Boundary terms in a cluster bound for the extended Hubbard model on a chain with four-rings and three sites per cell at n = 4/9

Spin-½ electrons move on an infinite one-dimensional lattice with sites A, B and C in each cell. Each cell's bonds, with the far end's cell offset in brackets, are of three types:
  α: A–B
  β: A–C, B–C(1)
  γ: A–A(1), B–B(1)
Coordination numbers are 4 for A and B, and 2 for C.

  H = Σ_bonds [−t T_ij + V n_i n_j] + Σ_sites U d_i,

with T_ij = Σ_σ (c†_iσ c_jσ + h.c.), n_i = n_i↑ + n_i↓ and d_i = n_i↑ n_i↓. Here t = 1, V = 1.5 and U = 4. There are n = 4/9 electrons per site, or 4/3 per cell, and e is the ground-state energy per site.

Take the cluster B0 A1 B1 C1 A2 C2, with sites numbered 1 to 6 in that order. Sites are named by position, so B1 is site B of cell 1. Which equalities between the means of equivalent operators raise its lower bound on e most, starting from equal weights?

Bounds are rounded outwards (lower ones down, upper ones up). Gaps and percentages come from the printed numbers.

Averaging a ground state over the lattice's symmetries keeps its energy and gives equivalent terms equal means. The equivalent sites are A ~ B. So if a cluster operator h has the same total coefficient, for each type of term, as one cell of H − μ Σ n_i, then 3e − (4/3)μ = ⟨h⟩, which is at least the lowest level λ of h over all sectors of particle number and Sᶻ. Each bound has its own best μ, and a cluster's means refer to a mixture of the lowest states of h with the right density. The cluster has the bonds α 23, β 14 24 36 56, γ 13 25. Equal weights give
  h = −(T_13 + T_23 + T_25) − 0.5(T_14 + T_24 + T_36 + T_56) + 2(d_1 + d_2 + d_3 + d_4 + d_5 + d_6) + 1.5(n_1 n_3 + n_2 n_3 + n_2 n_5) + 0.75(n_1 n_4 + n_2 n_4 + n_3 n_6 + n_5 n_6) − μ[0.5(n_1 + n_2 + n_3 + n_4 + n_5 + n_6)],
and e ≥ −0.9248 at μ ≈ 0.42. The largest sector has 400 states. Some of the means that should agree are (uncertified)
  T_14 0.799, T_24 0.524;
  n_1 n_4 0.077, n_2 n_4 0.115;
  n_1 0.486, n_2 0.470.

Upper bounds come from trial states. Uncorrelated sites, filled at random so as to minimize just the on-site terms, have energy 40/81. A Hartree–Fock state in a tripled cell (local spins up to 0.28, hardly any net spin, densities that differ by up to 0.18 on equivalent sites) gives e ≤ −0.5873. Matrix-product states of bond dimension 16, 40 and 100 give e ≤ −0.6495, −0.6586 and −0.6610. A gap is the distance from a lower bound to −0.6610, relative to the energy 40/81 + 0.6610 ≈ 1.1548 gained over the uncorrelated sites.

If operators F and G are equivalent in the lattice, a multiple of F − G may be added to h, and the best one forces ⟨F⟩ = ⟨G⟩. Below, operators are averaged over the permutations generated by (1 5)(2 3)(4 6). We write S_i for the spin at i, X_ij = Σ_σ (c†_iσ c_jσ + h.c.) n_i,−σ, Y_ij = Σ_σ (c†_iσ c_jσ + h.c.)(n_i,−σ − n_j,−σ)², S_ij = ½ c†_i σ c_j + h.c. (σ being the Pauli matrices) and R_kij = c†_k↑ c†_k↓ (c_i↓ c_j↑ + c_j↓ c_i↑) + h.c. For the five types of operator whose means disagree most, among simple ones on up to three orbitals, imposing just the most violated relation gives
  T_14 − T_24, with mean 0.275: e ≥ −0.8985;
  n_2 T_14 − n_1 T_24, with mean 0.141: e ≥ −0.9105;
  Y_14 − Y_24, with mean 0.043: e ≥ −0.9232;
  S_2·S_14 − S_1·S_24, with mean 0.039: e ≥ −0.9204;
  n_2 n_4 − n_1 n_4, with mean 0.038: e ≥ −0.9211.
Each step below makes such trials and keeps the best, reoptimizing all coefficients. An arrow is a translation, and ~ another symmetry.
step | F | G | their sites | ⟨F⟩, ⟨G⟩ before | both after | lower bound | its rise as a share of the starting gap
1 | T_14 | T_24 | B0 C1 ~ A1 C1 | 0.799, 0.524 | 0.671 | −0.8985 | 10%
2 | X_24 | X_14 | A1 C1 ~ B0 C1 | 0.146, 0.065 | 0.115 | −0.8890 | 3.6%
3 | d_2 | d_1 | A1 ~ B0 | 0.042, 0.025 | 0.033 | −0.8832 | 2.2%
4 | n_2 n_4 | n_1 n_4 | A1 C1 ~ B0 C1 | 0.101, 0.087 | 0.089 | −0.8826 | 0.2%
5 | n_1 | n_2 | B0 ~ A1 | 0.517, 0.480 | 0.481 | −0.8807 | 0.7%
6 | R_214 | R_124 | A1 B0 C1 ~ B0 A1 C1 | 0.076, 0.065 | 0.070 | −0.8803 | 0.2%
7 | n_1 T_24 | n_2 T_14 | B0 A1 C1 ~ A1 B0 C1 | 0.235, 0.229 | 0.231 | −0.8802 | 0.04%
8 | X_21 | X_12 | A1 B0 ~ B0 A1 | 0.142, 0.138 | 0.140 | −0.8801 | 0.04%

At step 3 the largest mismatch, 0.030 between S_2·S_14 and S_1·S_24, would have gained 0.0029, against 0.0058 for the one kept. Steps 2, 6, 7 and 8 bring in operators that h did not contain. Rounded to three decimals, the final certificate, at μ = 0.911, adds to h
  0.346(T_14 − T_24) − 0.582(X_24 − X_14) + 2.891(d_2 − d_1) + 1.121(n_2 n_4 − n_1 n_4) + 0.302(n_1 − n_2) + 0.127(R_214 − R_124) + 0.146(n_1 T_24 − n_2 T_14) + 0.111(X_21 − X_12).
With 0, 1, 2, … electrons the lowest levels are about 0.00, −2.43, −3.855, −3.855, −3.73, −3.19, −2.33, −0.29, 1.82, 6.71, 13.42, 23.88, 36.53. The proved minimum gives e ≥ [−3.8551 + 0.911 × 4/3]/3 ≥ −0.8802. A separate certificate, not shown, has less rounded coefficients, and its own minimum over all particle numbers gives −0.8801.

Optimizing the weights of H's terms imposes 4 relations and gives −0.8819. Whole families, with P_ij = c†_i↑ c†_i↓ c_j↓ c_j↑ + h.c., add to that:
family | more relations | lower bound | share of that gap closed
+ X_ij | 3 | −0.8805 | 0.6%
+ S_i·S_j | 1 | −0.8807 | 0.5%
+ S_k·S_ij | 1 | −0.8808 | 0.5%
+ Y_ij | 1 | −0.8812 | 0.3%
+ n_i d_j | 3 | −0.8815 | 0.2%
+ n_k T_ij | 1 | −0.8816 | 0.1%
+ the families on up to two orbitals together | 10 | −0.8802 | 0.8%
+ the families on up to three orbitals together | 16 | −0.8797 | 1.0%
The single families' largest mismatches at the optimized weights are X_14 0.124 against X_24 0.110; S_2·S_4 −0.035 against S_1·S_4 −0.046; S_2·S_14 −0.090 against S_1·S_24 −0.105; Y_14 0.178 against Y_24 0.162; n_4 d_2 0.002 against n_4 d_1 0.001; n_1 T_24 0.236 against n_2 T_14 0.228.
The families n_k S_i·S_j, R_kij, P_ij, d_k T_ij, d_i d_j and d_k S_i·S_j, with six relations in all, gain next to nothing alone and have no row. The last row took 0.4 s from a warm start, and the eight chosen relations reach 99.1% of its gain over their starting point.

The gap 0.2187 of the best bound splits among the terms of H by the difference of their uncertified means:
term | coefficient per site | mean in the bound | in the best trial state | part of the gap
d_i on A and B | 8/3 | 0.03260 | 0.01830 | −0.0381
d_i on C | 4/3 | 0.00765 | 0.01764 | 0.0133
T_ij on α bonds | −1/3 | 0.76558 | 0.63655 | 0.0430
n_i n_j on α bonds | 0.5 | 0.13462 | 0.08184 | −0.0264
T_ij on β bonds | −2/3 | 0.63392 | 0.74860 | −0.0765
n_i n_j on β bonds | 1 | 0.09526 | 0.10983 | 0.0146
T_ij on γ bonds | −2/3 | 0.83831 | 0.41232 | 0.2840
n_i n_j on γ bonds | 1 | 0.09730 | 0.10200 | 0.0047
These approximate parts add up to 0.2186.

Result: −0.8797 ≤ e ≤ −0.6610, a gap of 19%. The lower bound comes from adding the families on up to three orbitals together, by a separate certificate that is not shown. The best mean-field energy found, −0.5873, is too high by 0.0737 to 0.2924.